Raising a lower bound with T1 and T2 operators, a few at a time: 9 electrons in 6 orbitals of ArO⁺ at 1.70 Å

ArO⁺, with its nuclei 1.70 Å apart along z. We keep 9 electrons in 6 atom-centred combinations of ROHF/cc-pVDZ orbitals of the doublet, and freeze the other 16. They are 1 = s(Ar), 2 = py(Ar), 3 = px(Ar), 4 = sp(Ar→O), 5 = p(O→Ar), 6 = py(O).

Let a_p and b_p remove an up and a down electron from orbital p, and E_pq = a_p†a_q + b_p†b_q. Then H = Σ h_pq E_pq + ½ Σ (pq|rs) (E_pq E_rs − δ_qr E_ps) is defined by these rounded integrals, with h_pq = h_qp and (pq|rs) = (qp|rs) = (rs|pq). Any others are set to zero. That can drop small repulsion integrals, apart from their mean field, which we add to h. With that and the rounding, this H is only a model of the active space. Energies are in millihartree.
h11 = −5578, h22 = −4967, h33 = −4967, h44 = −5259, h55 = −4046, h66 = −3772, h14 = −339, h15 = −107, h26 = −62, h45 = −344
(11|11) = 682, (11|22) = 601, (11|33) = 603, (11|44) = 581, (11|55) = 291, (11|66) = 266, (22|22) = 617, (22|33) = 549, (22|44) = 570, (22|55) = 315, (22|66) = 291, (33|33) = 620, (33|44) = 570, (33|55) = 314, (33|66) = 286, (44|44) = 705, (44|55) = 410, (44|66) = 358, (55|55) = 876, (55|66) = 775, (66|66) = 859
(12|12) = 126, (13|13) = 127, (14|14) = 92, (15|15) = 4, (23|23) = 35, (24|24) = 45, (26|26) = 2, (34|34) = 45, (45|45) = 13, (46|46) = 2, (56|56) = 48
(11|14) = −44, (11|15) = 15, (11|26) = −3, (11|45) = −2, (22|14) = 22, (22|15) = 6, (22|45) = 10, (33|14) = 21, (33|15) = 6, (33|45) = 9, (44|14) = 72, (44|15) = 6, (44|26) = 7, (44|45) = 30, (55|14) = 62, (55|15) = −34, (55|26) = −6, (66|14) = 51, (66|15) = −30, (66|26) = −12, (66|45) = −8
(12|16) = −4, (12|24) = 30, (12|46) = 8, (12|56) = 6, (13|34) = 29, (14|15) = −10, (14|26) = 6, (14|45) = 17, (16|24) = 2, (16|56) = −3, (24|46) = 5, (24|56) = 7, (26|45) = 4

E₀ is the lowest energy of this finite-basis H for 9 electrons with total spin 1/2. ⟨H⟩ is linear in the moments γ_pq = ⟨E_pq⟩ and Γ(pq|rs) = ⟨E_pq E_rs⟩ − δ_qr γ_ps, the spin-free one- and two-electron reduced density matrices (RDMs). As H is real, we can take the state to be real, with γ_pq = γ_qp and Γ(pq|rs) = Γ(rs|pq) = Γ(qp|sr). Minimizing ⟨H⟩ over all values of the moments that meet a chosen set of necessary conditions is a semidefinite program, and gives a lower bound (the variational 2-RDM method, or bootstrap).

Our operators are the excitations E_pq, the triplet excitations M_pq = √6 b_p†a_q, the singlet pairs S_pq = b_q a_p + b_p a_q, the triplet pairs T_pq = √6 a_q a_p, the hole pairs S† and T†, and c_p = √2 a_p and c†. The square roots only clear fractions. Averaging a state over all directions of its spin leaves γ and Γ unchanged, so we always do so, for trial states too. Then γ and Γ determine the averages of our operators' products, through ⟨a_p†a_q⟩ = γ_pq/2, ⟨a_p†b_r†b_s a_q⟩ = [2Γ(pq|rs) + Γ(ps|rq)]/6 and ⟨a_p†a_r†a_s a_q⟩ = [Γ(pq|rs) − Γ(ps|rq)]/6, and the same with a and b exchanged.

The N-representability conditions that we impose are:
- Sum rules, two for the number of electrons and one for the total spin: Σ γ_pp = 9, Σ_r Γ(pq|rr) = 8γ_pq and Σ Γ(pq|qp) = −24.
- The square O†O has ⟨O†O⟩ ≥ 0 for every real combination O of the operators in a chosen basis, so that their moment matrix ⟨A†B⟩ is positive semidefinite. It has a block for each type of operator, and the constant 1 counts as type E. Complete blocks give the P (S, T), Q (S†, T†) and G (E, M) conditions.

For a cubic operator O, the three-body terms cancel in the anticommutator {O†, O} = O†O + OO†, which we take as its square. So ⟨{O†, O}⟩ ≥ 0 is one more condition on the same moments (Erdahl). Cubic operators in the basis get blocks of their own, with entries ⟨{A†, B}⟩. The blocks Ec and Ma hold the products E_pq c_r (spin 1/2) and M_pq a_r (spin 3/2), and if complete they give the T2 condition. Sc and Ta hold S_pq c_r (spin 1/2) and T_pq a_r (spin 3/2), and give T1. Not all are independent, as S_pq c_r + S_qr c_p + S_rp c_q = 0. As in the T2′ condition, block Ec can also take linear operators L′ and L″, through ⟨(O + L′)†(O + L′) + (O + L″)(O + L″)†⟩ ≥ 0. We still write this as ⟨{O†, O}⟩, counting L′ and L″ among O's terms and marking them, as in c1′ and c1″.

This H is small enough to diagonalize, so we do that first. To make a trial state, we take the main kets of the exact lowest state, and optimize and round their amplitudes. This trial state, which we don't normalize, gives an upper bound. In its kets, pq creates the singlet pair a_p†b_q† + a_q†b_p†, pp creates a_p†b_p†, and a lone p creates a_p†.
ψ = 500|11 22 33 45 6⟩ + 463|11 22 33 44 6⟩ + 258|11 22 33 55 6⟩ − 127|11 33 44 66 2⟩ − 71|11 33 45 66 2⟩ + 50|11 22 33 56 4⟩ − 34|15 22 33 44 6⟩ − 27|11 33 55 66 2⟩ − 17|22 33 44 55 6⟩ − 13|22 33 44 56 1⟩ − 10|14 22 33 55 6⟩ − 9|11 22 44 55 6⟩ + 9|11 33 44 55 2⟩ − 8|11 33 44 55 6⟩ + 7|22 33 46 55 1⟩ − 6|15 33 44 66 2⟩ + 5|14 33 55 66 2⟩ + 4|11 24 33 66 5⟩
Its energy is U ≈ −27903.818, and its correlation energy, counted from the determinant of its most occupied natural orbitals, is 34. The orbitals hold 2.00, 1.96, 2.00, 1.22, 0.79 and 1.04 electrons, each rounded separately. By the gap we mean U minus the lower bound, and by a gain or loss a rise or fall of the lower bound. We also use E₀ to judge our progress and decide when to stop.

We start with every linear and quadratic operator in the basis. The bound is then −27906.312.

At each step we look for single operators or small groups that would rule out the current minimizer, and shortlist them, mainly by cheap estimates that use ψ. We try each candidate by solving again, and keep the one that raises the bound most per operator. Those that we show or work through are picked afterwards: the winner, and a sample that favours large gains and violations. Choices are made before rounding, and ties or very near ties are broken arbitrarily. Gains, losses and computed bounds follow from the rounded gaps, so a very small gain or loss shows as zero. Moments, matrix entries, weights and other diagnostics are each rounded from unrounded values, so they can disagree in the last digits, or show as zero when small. Numbers are computed in floating point unless they are called proved. Proved bounds are rounded outwards, and the windows between them come from the printed numbers, as do percentages. By the minimizer we mean the optimal moments, taken near their analytic centre if they aren't unique.

In tables, O combines the new operators, and perhaps some already in the basis, so that its square has a negative average at the minimizer.

Steps 1 to 4, showing only what we keep:
step | gap | add | O | ⟨{O†, O}⟩ | in ψ | gain
1 | 2.494 | E64c5, E65c4 | E65c4 − 0.6 E64c5 | −0.047 | 0.021 | 0.872
2 | 1.622 | S22c6, S66c2 | S66c2 + 0.2 S22c6 | −0.015 | 0.017 | 0.212
3 | 1.410 | E61c4, E61c5 | E65c4 − 0.7 E64c5 − 0.2 E61c4 + 0.2 E61c5 | −0.0067 | 0.0076 | 0.124
4 | 1.286 | E25c1 | E65c4 − 0.7 E64c5 + 0.4 E25c1 − 0.15 E61c4 + 0.13 E61c5 | −0.0027 | 0.0041 | 0.083

The dual solution is a certificate: it writes ⟨H⟩ as the bound plus nonnegative terms, such as weighted squares. A term's slack is its value in ψ, so the slacks add up to the gap and show where the bound, or ψ, falls short. In a tight certificate, an operator's square can therefore have a large weight only if the operator nearly annihilates ψ. A certificate's split into squares isn't unique, so squares that we quote in different places can come from different splits.

Step 5. The gap is 1.203. We try 31 candidates, and show 6.
Terms with most slack, taking at most one from each block: the square of S66c2 + 0.19 S22c6 with weight 20 has 0.31; the square of T45† + 0.61 T15† + 0.61 T14† + 0.18 T26† with weight 29 has 0.23.
Gains from some candidates: E52c5 → 0.029; E64c4 → 0.012; E64c4 and E65c5 → 0.039; M41a4, M44a5, M54a5, M64a6 and M65a6 → 0.186; S22c5, S26c5, S46c2, S56c2 and S66c4 → 0.168; S55c6 → 0.027.
A larger group can help where its members can't. So when progress is slow, we may also add many of a block's operators at once, and repeatedly drop those that the certificate needs least. Of the groups along the way that are small enough for one step (never over 14) and keep over 15% of the gain that the pruning starts with, we take the one that gains most per operator. Blocks that are hardly violated or lack fewer than four operators are left out. A dash means that the operators added gain too little to be worth pruning, or that pruning left no such group. In blocks Ec, Ma and Sc the pruning starts from only 64 of the missing operators.
block | lowest eigenvalue if complete | missing operators | gain from all | group left by pruning | its gain | per operator
Ec | −0.018 | 223 | 1.175 | E24c5, E25c4, E44c6, E46c4, E55c6, E56c5, E64c4, E65c5 | 0.174 | 0.022
Ma | −0.025 | 90 | 0.507 | M11a6, M44a6, M55a6 | 0.194 | 0.065
Sc | −0.023 | 88 | 0.624 | S45c2, S55c2 | 0.109 | 0.055
Ta | −0.00065 | 20 | 0.011 | – | – | –
We keep M11a6, M44a6 and M55a6.

Step 6. The gap is 1.009. We try 50 candidates, and show 4.
Gains from some candidates: E25c5 → 0.007; E46c5, E54c6 and E56c4 → 0.032; M24a5 → 0.029; M45a6 and M54a6 → 0.039.
We again add many operators at once and prune them. In blocks Ec, Ma and Sc the pruning starts from only 64 of the missing operators.
block | lowest eigenvalue if complete | missing operators | gain from all | group left by pruning | its gain | per operator
Ec | −0.017 | 223 | 0.981 | E24c2, E44c4, E54c4, E55c4, E55c5, E62c5, E65c2, E65c6, E66c4, E66c5, c4′, c4″, c5″ | 0.253 | 0.019
Ma | −0.016 | 87 | 0.313 | M22a6, M24a5, M41a2, M42a4, M42a5, M52a4, M52a5, M54a6 | 0.139 | 0.017
Sc | −0.018 | 88 | 0.659 | S44c2, S55c2 | 0.136 | 0.068
We keep S44c2 and S55c2.

Steps 7 to 18, showing only what we keep:
step | gap | add | O | ⟨{O†, O}⟩ | in ψ | gain
7 | 0.873 | M45a6, M54a6 | M44a6 + 0.7 M55a6 + 0.4 M45a6 + 0.4 M54a6 | −0.0081 | 0.016 | 0.042
8 | 0.831 | E64c4, E65c5 | E64c5 − E65c4 − 0.7 E64c4 + 0.62 E65c5 − 0.6 E25c1 + 0.06 E61c4 | −0.0088 | 0.016 | 0.107
9 | 0.724 | E24c4 | (no short one found with round coefficients and a sizeable violation) | – | – | 0.027
10 | 0.697 | M24a5 | M11a6 + 0.98 M44a6 + 0.75 M55a6 + 0.6 M24a5 + 0.3 M45a6 + 0.27 M54a6 | −0.0019 | 0.0062 | 0.021
11 | 0.676 | E24c5, E25c4 | E25c4 − 0.9 E24c5 − 0.8 E64c4 + 0.8 E65c5 + 0.4 E65c4 | −0.0053 | 0.010 | 0.026
12 | 0.650 | E52c5 | E25c4 − 0.94 E24c5 − 0.8 E64c4 + 0.8 E65c5 + 0.4 E65c4 + 0.04 E52c5 | −0.0012 | 0.0083 | 0.014
13 | 0.636 | S22c5, S26c5, S55c4, S56c2, S66c4 | S66c4 + 0.7 S55c4 − 0.5 S26c5 + 0.1 S56c2 + 0.05 S22c5 | −0.013 | 0.0073 | 0.054
14 | 0.582 | S66c5 | S66c4 + 0.9 S66c5 − 0.8 S26c5 + 0.7 S55c4 + 0.06 S22c5 | −0.010 | 0.011 | 0.076
15 | 0.506 | M64a5 | M11a6 + 0.93 M44a6 + 0.66 M55a6 − 0.5 M64a5 + 0.4 M45a6 + 0.4 M54a6 | −0.0018 | 0.0048 | 0.015
16 | 0.491 | E55c2 | (no short one found with round coefficients and a sizeable violation) | – | – | 0.014
17 | 0.477 | S26c1, S66c1 | (no short one found with round coefficients and a sizeable violation) | – | – | 0.033
18 | 0.444 | S46c5, S56c4 | S56c4 − 0.7 S46c5 | −0.0074 | 0.0089 | 0.024

Step 19. The gap is 0.420. We try 50 candidates, and show 6.
Slack in each block or other part of the certificate, leaving out any that rounds to zero: E 0.076, M 0.021, S† 0.048, T† 0.031, Ec 0.125, Ma 0.034, Sc 0.085.
Terms with most slack: the square of E65c4 − 0.66 E64c5 + 0.44 E24c4 + 0.41 E25c1 + … with weight 26 has 0.09; the square of E55 + 0.84 E45 − 0.73 E44 + 0.7 E66 + … with weight 126 has 0.05.
Gains from some candidates: E64c1 → 0.007; S15c6 → 0.002; S16c4 and S16c5 → 0.024; S16c4, S16c5 and S25c4 → 0.031; S16c4, S16c5 and S56c1 → 0.035; S22c1, S22c4 and S46c2 → 0.023.
We again add many operators at once and prune them. In blocks Ec, Ma and Sc the pruning starts from only 64 of the missing operators.
block | lowest eigenvalue if complete | missing operators | gain from all | group left by pruning | its gain | per operator
Ec | −0.0065 | 216 | 0.392 | E11c6, E16c1, E44c6, E45c6, E46c4, E46c5, E54c6, E55c6, E56c4, E56c5 | 0.100 | 0.010
Ma | −0.00065 | 83 | 0.037 | M12a5, M15a6, M21a5, M52a5, M61a4, M61a5 | 0.017 | 0.0028
Sc | −0.0060 | 76 | 0.137 | S46c1, S56c1 | 0.029 | 0.015
We keep S46c1 and S56c1.

Steps 20 to 22, showing only what we keep:
step | gap | add | O | ⟨{O†, O}⟩ | in ψ | gain
20 | 0.391 | S22c4 | (no short one found with round coefficients and a sizeable violation) | – | – | 0.010
21 | 0.381 | S16c4, S16c5 | S56c4 − 0.7 S46c5 − 0.2 S56c1 − 0.13 S16c4 + 0.12 S16c5 + 0.1 S46c1 | −0.0011 | 0.0035 | 0.016
22 | 0.365 | E64c1 | (no short one found with round coefficients and a sizeable violation) | – | – | 0.008

If a square averages to −v at the minimizer, forcing it up to zero should raise the bound by about kv²/2, where k is its stiffness. A new operator often gains more than that, since it allows other squares too. One extra solve gives the stiffness of every square: 1/k = gᵀ(∇²Φ)⁻¹g, where g is the gradient of that average with respect to the independent moments, and Φ = −μ Σ log det is the interior-point solver's barrier, summed over the blocks and scalar inequalities, at the central path's point with μ = gap/200.

Step 23. The gap is 0.357. We try 30 candidates, and show 7.
add | lowest eigenvector of the enlarged matrix | eigenvalue −v | eigenvector's square in ψ | k | kv²/2 | gain
E46c4, E56c4, E65c1 | 0.6 E65c4 + 0.4 E25c4 + 0.4 E65c5 − 0.4 E64c4 + … | −0.00084 | 0.0014 | 61000 | 0.022 | 0.019
E56c5 | 0.5 E25c4 + 0.5 E65c5 − 0.4 E64c4 + 0.011 E56c5 + … | −0.00016 | 0.0010 | 340000 | 0.004 | 0.004
E65c1 | 0.6 E65c4 + 0.4 E25c4 + 0.3 E65c5 − 0.2 E65c1 + … | −0.00055 | 0.0016 | 75000 | 0.011 | 0.012
M41a6 | 0.6 M11a6 + 0.6 M44a6 + 0.5 M55a6 − 0.01 M41a6 + … | −0.000089 | 0.00034 | 1400000 | 0.006 | 0.006
S11c5, S15c4, S44c5 | 0.9 S55c4 + 0.4 S44c5 + 0.3 S66c4 − 0.1 S26c5 + … | −0.0019 | 0.0011 | 4100 | 0.007 | 0.011
S22c1 | 0.8 S66c4 − 0.5 S26c5 − 0.2 S66c1 − 0.005 S22c1 + … | −0.00014 | 0.00053 | 550000 | 0.005 | 0.006
S25c4 | 0.8 S56c4 − 0.6 S46c5 − 0.1 S56c1 − 0.1 S25c4 + … | −0.00060 | 0.0017 | 28000 | 0.005 | 0.006
We keep E65c1, which takes two electrons from s(Ar) and p(O→Ar) and puts one into py(O).

Step 24. The gap is 0.345. We try 40 candidates, and show 10.
add | eigenvector | −v | in ψ | k | kv²/2 | gain
S25c4 | 0.8 S56c4 − 0.6 S46c5 − 0.1 S56c1 − 0.1 S25c4 + … | −0.00073 | 0.0017 | 24000 | 0.006 | 0.007
E25c5 | 0.6 E65c4 − 0.5 E64c5 − 0.4 E25c5 − 0.4 E25c4 + … | −0.00072 | 0.0020 | 14000 | 0.004 | 0.007
E56c5 | 0.5 E25c4 + 0.5 E65c5 − 0.4 E64c4 + 0.012 E56c5 + … | −0.00016 | 0.00089 | 300000 | 0.004 | 0.004
M14a6 | 0.6 M11a6 + 0.6 M44a6 + 0.5 M55a6 − 0.009 M14a6 + … | −0.000068 | 0.00038 | 1400000 | 0.003 | 0.004
M41a6 | 0.6 M11a6 + 0.6 M44a6 + 0.5 M55a6 − 0.009 M41a6 + … | −0.000086 | 0.00036 | 1500000 | 0.006 | 0.006
M61a4, M61a5 | 0.6 M11a6 + 0.5 M44a6 + 0.4 M55a6 − 0.3 M64a5 + … | −0.00015 | 0.00045 | 63000 | 0.001 | 0.002
S12c6 | 0.8 S66c4 − 0.5 S26c5 + 0.2 S66c5 + 0.008 S12c6 + … | −0.00010 | 0.00063 | 580000 | 0.003 | 0.004
S15c4, S45c1 | 0.7 S66c4 − 0.4 S26c5 + 0.4 S55c4 + 0.2 S66c5 + … | −0.00034 | 0.00076 | 38000 | 0.002 | 0.005
S22c1 | 0.8 S66c4 − 0.5 S26c5 − 0.2 S66c1 − 0.005 S22c1 + … | −0.00015 | 0.00053 | 560000 | 0.006 | 0.006
S45c2 | 0.8 S56c4 − 0.6 S46c5 − 0.2 S56c1 + 0.07 S45c2 + … | −0.00040 | 0.0017 | 50000 | 0.004 | 0.005
We keep S25c4, which takes three electrons from py(Ar), sp(Ar→O) and p(O→Ar). The new certificate has S25c4 in the square of S56c4 − 0.72 S46c5 − 0.19 S56c1 − 0.14 S25c4 + …, with weight 8.0, and its cross terms with S25c4 supply −6.3 of the coefficient −12 of Γ(26|55) in ⟨H⟩.

Step 25. The gap is 0.338. We try 51 candidates, and show 10.
add | eigenvector | −v | in ψ | k | kv²/2 | gain
E44c6, E46c4 | 0.5 E25c4 + 0.5 E65c5 − 0.4 E64c4 − 0.4 E24c5 + … | −0.00022 | 0.00090 | 320000 | 0.008 | 0.006
E46c4, E56c4 | 0.5 E25c4 + 0.5 E65c5 − 0.4 E64c4 − 0.4 E24c5 + … | −0.00033 | 0.00094 | 180000 | 0.010 | 0.008
E56c5 | 0.5 E25c4 + 0.5 E65c5 − 0.5 E64c4 + 0.012 E56c5 + … | −0.00017 | 0.00081 | 370000 | 0.005 | 0.005
M12a4, M41a6, M52a5 | 0.6 M44a6 + 0.6 M11a6 + 0.5 M55a6 + 0.09 M24a5 + … | −0.00024 | 0.00024 | 410000 | 0.012 | 0.015
M14a6, M15a6, M41a6, M51a6 | 0.7 M44a6 + 0.6 M55a6 − 0.2 M41a6 − 0.2 M14a6 + … | −0.00053 | 0.00034 | 190000 | 0.027 | 0.022
M41a6 | 0.6 M11a6 + 0.6 M44a6 + 0.5 M55a6 − 0.01 M41a6 + … | −0.000091 | 0.00034 | 1400000 | 0.006 | 0.006
S11c5 | 0.8 S66c4 − 0.5 S26c5 + 0.2 S55c4 + 0.006 S11c5 + … | −0.000076 | 0.00076 | 320000 | 0.001 | 0.002
S11c5, S33c5, S44c5, S45c1 | 0.9 S55c4 + 0.5 S44c5 − 0.2 S66c5 + 0.1 S66c4 + … | −0.0035 | 0.00058 | 3100 | 0.019 | 0.031
S11c5, S44c5, S45c1 | 0.8 S55c4 + 0.5 S44c5 − 0.2 S66c5 + 0.1 S66c4 + … | −0.0024 | 0.0013 | 2700 | 0.008 | 0.014
S22c1 | 0.8 S66c4 − 0.5 S26c5 − 0.2 S66c1 − 0.005 S22c1 + … | −0.00016 | 0.00052 | 590000 | 0.008 | 0.007
We keep S11c5, S33c5, S44c5 and S45c1.

Step 26. The gap is 0.307. We try 30 candidates, and show 9.
The minimizer has Γ(46|64) = −0.533 (−0.538 in ψ; coefficient 2 in ⟨H⟩, counting every term with this moment) and Γ(55|55) = 0.1811 (0.1782 in ψ). For A = M44a6, B = M55a6, C = M11a6 and D = M12a4,
⟨{A†, A}⟩ = 3γ44 − 3Γ(44|44) − Γ(44|66) − 2Γ(46|64) = 1.61785
⟨{A†, B}⟩ = −Γ(44|55) − 2Γ(45|54) = −1.80159, ⟨{B†, B}⟩ = 3γ55 − 3Γ(55|55) − Γ(55|66) − 2Γ(56|65) = 2.01458
⟨{A†, C}⟩ = −Γ(11|44) − 2Γ(14|41) = −0.00150, ⟨{B†, C}⟩ = −Γ(11|55) − 2Γ(15|51) = −0.00543, ⟨{C†, C}⟩ = 3γ11 − 3Γ(11|11) − Γ(11|66) − 2Γ(16|61) = 0.00653
⟨{A†, D}⟩ = Γ(12|64) + 2Γ(14|62) = 0.00986, ⟨{B†, D}⟩ = 0, ⟨{C†, D}⟩ = Γ(12|64) − Γ(14|62) = −0.0043, ⟨{D†, D}⟩ = 3γ11 − 2Γ(11|22) − 2Γ(11|44) − Γ(12|21) − Γ(14|41) + Γ(22|44) − Γ(24|42) = 0.0325
So O = A + 0.9B + 0.8C − 0.2D has ⟨{O†, O}⟩ = −0.00051, against 0.0011 in ψ.
Adding M12a4 would give the enlarged matrix the lowest eigenvalue −0.00025, whose eigenvector's square has stiffness 400000, which suggests a gain of 0.013. It gains 0.012.
Gains from other candidates: E25c5 → 0.004; E56c5 → 0.005; M14a6 → 0.009; M41a6 → 0.009; M51a6 → 0.008; S12c6 → 0.005; S44c1 → 0.005; S44c1 and S55c1 → 0.010.
We keep M12a4, which takes two electrons from py(Ar) and sp(Ar→O) and puts one into s(Ar). Since M12a4 puts an electron into the nearly full s(Ar), and its adjoint puts an electron into the nearly full py(Ar), both nearly annihilate ψ, and its square averages to only 0.032 there. The new certificate has M12a4 in the square of M44a6 + 0.91 M11a6 + 0.87 M55a6 − 0.15 M12a4 + …, with weight 23.

Step 27. The gap is 0.295. We try 29 candidates, and show 7.
Slack by part: E 0.066, M 0.014, S† 0.047, T† 0.016, Ec 0.058, Ma 0.018, Sc 0.076.
add | eigenvector | −v | in ψ | k | kv²/2 | gain
E25c5 | 0.6 E65c4 − 0.5 E64c5 − 0.4 E25c5 − 0.3 E25c4 + … | −0.00051 | 0.0021 | 13000 | 0.002 | 0.004
E44c2 | 0.5 E64c4 − 0.5 E65c5 + 0.4 E24c5 − 0.005 E44c2 + … | −0.000058 | 0.00065 | 860000 | 0.001 | 0.002
E46c4 | 0.5 E65c5 + 0.5 E25c4 − 0.5 E64c4 − 0.008 E46c4 + … | −0.00012 | 0.00057 | 810000 | 0.006 | 0.005
M41a6 | 0.6 M44a6 + 0.6 M55a6 + 0.5 M11a6 − 0.016 M41a6 + … | −0.00023 | 0.00019 | 580000 | 0.015 | 0.012
M51a6 | 0.6 M44a6 + 0.6 M55a6 + 0.5 M11a6 + 0.01 M51a6 + … | −0.00018 | 0.00020 | 790000 | 0.013 | 0.010
S44c1, S55c1 | 0.8 S55c4 + 0.5 S44c5 + 0.2 S45c1 − 0.2 S66c5 + … | −0.00060 | 0.00053 | 65000 | 0.012 | 0.012
S46c2 | 0.6 S66c4 − 0.5 S55c4 − 0.4 S26c5 − 0.03 S46c2 + … | −0.00014 | 0.00060 | 130000 | 0.001 | 0.003
We keep M41a6, which takes two electrons from s(Ar) and py(O) and puts one into sp(Ar→O).

Step 28. The gap is 0.283. We try 44 candidates, and show 7.
Terms with most slack: the square of E55 + 0.9 E45 − 0.84 E44 + 0.8 E66 + … with weight 110 has 0.05; the square of S56c4 − 0.72 S46c5 − 0.2 S56c1 − 0.14 S25c4 + … with weight 18 has 0.043; the square of E65c4 + 0.75 E24c4 − 0.55 E64c5 + 0.29 E25c4 + … with weight 13 has 0.033.
add | eigenvector | −v | in ψ | k | kv²/2 | gain
E25c5 | 0.6 E65c4 − 0.5 E64c5 − 0.5 E25c5 − 0.3 E25c4 + … | −0.00053 | 0.0021 | 12000 | 0.002 | 0.005
M14a6, M15a6, M51a6 | 0.7 M44a6 + 0.6 M55a6 − 0.1 M41a6 − 0.1 M14a6 + … | −0.00016 | 0.00018 | 470000 | 0.006 | 0.007
S22c1 | 0.8 S66c4 − 0.5 S26c5 − 0.2 S66c1 − 0.005 S22c1 + … | −0.00015 | 0.00043 | 410000 | 0.005 | 0.007
S24c1, S25c1 | 0.8 S56c4 − 0.6 S46c5 − 0.1 S25c4 − 0.1 S56c1 + … | −0.00026 | 0.0014 | 230000 | 0.008 | 0.007
S26c4, S44c1, S55c1 | 0.8 S55c4 + 0.4 S44c5 − 0.4 S66c5 + 0.2 S45c1 + … | −0.00069 | 0.00039 | 30000 | 0.007 | 0.017
S44c1 | 0.8 S55c4 + 0.6 S44c5 − 0.3 S66c5 − 0.09 S44c1 + … | −0.00029 | 0.00052 | 85000 | 0.004 | 0.006
S44c1, S55c1 | 0.8 S55c4 + 0.5 S44c5 + 0.2 S45c1 − 0.2 S66c5 + … | −0.00057 | 0.00047 | 70000 | 0.011 | 0.012
We keep S22c1, which takes three electrons from s(Ar) and py(Ar).

Step 29. The gap is 0.276. We try 43 candidates, and show 8.
add | eigenvector | −v | in ψ | k | kv²/2 | gain
E25c5 | 0.6 E65c4 − 0.5 E64c5 − 0.5 E25c5 − 0.3 E25c4 + … | −0.00049 | 0.0021 | 13000 | 0.002 | 0.003
E32c3 | 0.5 E64c4 − 0.4 E65c5 + 0.4 E24c5 + 0.009 E32c3 + … | −0.000060 | 0.00068 | 770000 | 0.001 | 0.002
E56c5 | 0.5 E65c5 + 0.5 E25c4 − 0.5 E64c4 + 0.011 E56c5 + … | −0.00013 | 0.00058 | 810000 | 0.007 | 0.005
M42a4, M52a5 | 0.6 M44a6 + 0.6 M55a6 + 0.5 M11a6 − 0.1 M12a4 + … | −0.000051 | 0.00014 | 1000000 | 0.001 | 0.002
S26c4, S44c1, S55c1 | 0.8 S55c4 + 0.4 S44c5 − 0.3 S66c5 + 0.2 S45c1 + … | −0.00072 | 0.00038 | 34000 | 0.009 | 0.016
S44c1 | 0.8 S55c4 + 0.5 S44c5 − 0.3 S66c5 − 0.09 S44c1 + … | −0.00029 | 0.00051 | 87000 | 0.004 | 0.005
S44c1, S55c1 | 0.8 S55c4 + 0.5 S44c5 + 0.2 S45c1 − 0.2 S66c5 + … | −0.00062 | 0.00045 | 70000 | 0.013 | 0.012
S55c1 | 0.9 S55c4 + 0.4 S44c5 − 0.2 S55c1 + 0.1 S45c1 + … | −0.00032 | 0.00062 | 110000 | 0.006 | 0.005
We keep S44c1 and S55c1.

Step 30. The gap is 0.264. We try 43 candidates, and show 8.
add | eigenvector | −v | in ψ | k | kv²/2 | gain
E25c5 | 0.7 E65c4 − 0.5 E64c5 − 0.4 E25c5 − 0.3 E25c4 + … | −0.00044 | 0.0020 | 12000 | 0.001 | 0.004
E25c5, E42c4, E44c2 | 0.6 E65c4 − 0.5 E64c5 − 0.4 E25c5 − 0.3 E25c4 + … | −0.00070 | 0.0017 | 15000 | 0.004 | 0.012
E46c4 | 0.5 E65c5 − 0.5 E64c4 + 0.5 E25c4 − 0.007 E46c4 + … | −0.00010 | 0.00054 | 810000 | 0.004 | 0.003
E56c5 | 0.5 E65c5 − 0.5 E64c4 + 0.5 E25c4 + 0.01 E56c5 + … | −0.00012 | 0.00054 | 760000 | 0.005 | 0.004
M11a2, M42a5, M52a5 | 0.6 M44a6 + 0.6 M55a6 + 0.5 M11a6 − 0.1 M12a4 + … | −0.00011 | 0.00018 | 1100000 | 0.007 | 0.006
S24c6 | 0.9 S66c4 − 0.3 S26c5 − 0.2 S66c5 + 0.05 S24c6 + … | −0.00024 | 0.00032 | 140000 | 0.004 | 0.006
S25c1 | 0.8 S56c4 − 0.6 S46c5 − 0.2 S56c1 + 0.005 S25c1 + … | −0.000035 | 0.0014 | 690000 | <0.001 | 0.001
S26c4 | 0.7 S66c5 − 0.5 S66c4 − 0.4 S55c4 + 0.1 S26c4 + … | −0.00056 | 0.00016 | 11000 | 0.002 | 0.004
We keep S24c6, which takes three electrons from py(Ar), sp(Ar→O) and py(O). The new certificate has S24c6 in the square of S66c4 − 0.47 S26c5 − 0.23 S66c1 + 0.04 S24c6 + …, with weight 30, and its cross terms with S24c6 supply −5.1 of the coefficient −24 of Γ(26|66) in ⟨H⟩.

Step 31. The gap is 0.258. We try 41 candidates, and show 7.
Gains from some candidates: E44c2 → 0.002; E56c5 → 0.005; M11a2 → 0.003; S12c6 → 0.005; S16c2 → 0.005; S33c1 → 0.002; S46c2 → 0.003.
We again add many operators at once and prune them. In blocks Ec and Ma the pruning starts from only 64 of the missing operators.
block | lowest eigenvalue if complete | missing operators | gain from all | group left by pruning | its gain | per operator
Ec | −0.0044 | 214 | 0.231 | – | – | –
Ma | −0.00058 | 81 | 0.035 | M21a5, M22a6, M41a2, M42a5, M51a2, M52a5, M61a5, M62a6 | 0.024 | 0.0030
Sc | −0.00053 | 62 | 0.023 | S15c4, S16c2, S24c1, S25c1, S46c2 | 0.015 | 0.0030
We keep E56c5, which takes two electrons from p(O→Ar) and py(O) and puts one into p(O→Ar).

Step 32. The gap is 0.253. We try 41 candidates, and show 6.
add | eigenvector | −v | in ψ | k | kv²/2 | gain
E16c1 | 0.5 E65c5 + 0.5 E25c4 − 0.5 E64c4 − 0.005 E16c1 + … | −0.000036 | 0.00051 | 1100000 | 0.001 | 0.001
E25c5 | 0.7 E65c4 − 0.5 E64c5 − 0.4 E25c5 − 0.2 E25c4 + … | −0.00044 | 0.0020 | 12000 | 0.001 | 0.003
E46c5 | 0.5 E65c5 − 0.5 E64c4 + 0.5 E25c4 − 0.008 E46c5 + … | −0.000084 | 0.00050 | 930000 | 0.003 | 0.003
M14a6, M15a6, M51a6 | 0.7 M44a6 + 0.6 M55a6 − 0.1 M12a4 − 0.1 M41a6 + … | −0.00014 | 0.00019 | 540000 | 0.005 | 0.005
S12c6 | 0.9 S66c4 − 0.4 S26c5 − 0.2 S66c1 + 0.009 S12c6 + … | −0.00011 | 0.00026 | 550000 | 0.003 | 0.004
S16c2 | 0.9 S66c4 − 0.4 S26c5 − 0.2 S66c1 − 0.009 S16c2 + … | −0.00011 | 0.00026 | 540000 | 0.003 | 0.004
We keep S12c6, which takes three electrons from s(Ar), py(Ar) and py(O).

At steps 3, 7, 11, 20 and 28 we also tried adding many operators at once and pruning them, but got no better small group. At step 15 we also tried adding many operators at once and pruning them. Along the way we also measured S26c1 and S66c1 together, which would have gained 0.032. That is more per operator than our choice, but we passed them over for gaining too little in all. With 53 operators added, the bound is −27904.067 and the gap is 0.249. We stop here, after trying one more step and undoing it, because its best candidate, E46c5, would gain only 0.003. Adding many operators at once and pruning them gives no better small group.

To judge what completing one block would gain, we can add up kv²/2 over the negative eigenvectors that it would have at the last minimizer:
block | lowest eigenvalue | Σ kv²/2 | gain
Ec | −0.0041 | 0.23 | 0.222
Ma | −0.00056 | 0.024 | 0.034
Sc | −0.00045 | 0.007 | 0.018
Ta | 0.0018 | 0 | 0.000
Completing every cubic block would leave a gap of 0.026.

To see which of the first 18 choices still matter, we take each out of the final basis in turn:
operators | gain when added | loss if removed now
E64c5, E65c4 | 0.872 | 0.057
S22c6, S66c2 | 0.212 | 0.001
E61c4, E61c5 | 0.124 | 0.035
E25c1 | 0.083 | 0.000
M11a6, M44a6, M55a6 | 0.194 | 0.188
S44c2, S55c2 | 0.136 | 0.011
M45a6, M54a6 | 0.042 | 0.001
E64c4, E65c5 | 0.107 | 0.090
E24c4 | 0.027 | 0.009
M24a5 | 0.021 | 0.001
E24c5, E25c4 | 0.026 | 0.091
E52c5 | 0.014 | 0.015
S22c5, S26c5, S55c4, S56c2, S66c4 | 0.054 | 0.323
S66c5 | 0.076 | 0.004
M64a5 | 0.015 | 0.000
E55c2 | 0.014 | 0.004
S26c1, S66c1 | 0.033 | 0.036
S46c5, S56c4 | 0.024 | 0.129

The sum-of-squares certificate for the conditions that we chose, rounded to rational numbers and verified in exact arithmetic, proves E₀ ≥ −27904.068. These are some of its main squares:
weight | operator | slack
104 | E55 + 0.93 E45 − 0.93 E44 + 0.81 E66 + … | 0.048
31 | S66c4 − 0.47 S26c5 − 0.23 S66c1 + 0.17 S55c4 + … | 0.010
24 | M44a6 + 0.89 M55a6 + 0.81 M11a6 − 0.17 M12a4 + … | 0.010
20 | S56c4 − 0.72 S46c5 − 0.2 S56c1 − 0.13 S16c4 + … | 0.047
11 | E65c5 + 0.95 E25c4 − 0.93 E64c4 − 0.72 E24c5 + … | 0.020
9.4 | E65c4 + 0.66 E24c4 − 0.64 E64c5 + 0.28 E24c5 + … | 0.024
To see why S56c4 and S46c5 go together, note that S56c4|11 22 33 45 6⟩ = S46c5|11 22 33 45 6⟩ and S56c4|11 22 33 56 4⟩ = −2 S46c5|11 22 33 45 6⟩. In ψ, |11 22 33 45 6⟩ and |11 22 33 56 4⟩ have amplitudes 500 and 50, so they cancel in S56c4 − 0.8 S46c5. Its square averages to 0.013 in ψ, against 0.43 for S56c4 alone.
Note that (E25c4)†|11 22 33 45 6⟩ = (E24c5)†|11 22 33 45 6⟩. So this ket of ψ is annihilated by the adjoint of E25c4 − E24c5. Its square averages to 0.022 in ψ, against 0.61 for E25c4 alone.
Note that E65c4|11 22 33 45 6⟩ = E64c5|11 22 33 45 6⟩ and E65c4|11 22 33 56 4⟩ = −2 E64c5|11 22 33 45 6⟩. In ψ, |11 22 33 45 6⟩ and |11 22 33 56 4⟩ have amplitudes 500 and 50, so they cancel in E65c4 − 0.8 E64c5. Its square averages to 0.013 in ψ, against 0.43 for E65c4 alone.

With the trial state, we have proved −27904.068 ≤ E₀ ≤ −27903.818, a window of 0.250, or 0.74% of ψ's correlation energy. Our earlier diagonalization gave E₀ ≈ −27903.842, so the lower bound is off by 0.226 and the upper by 0.024.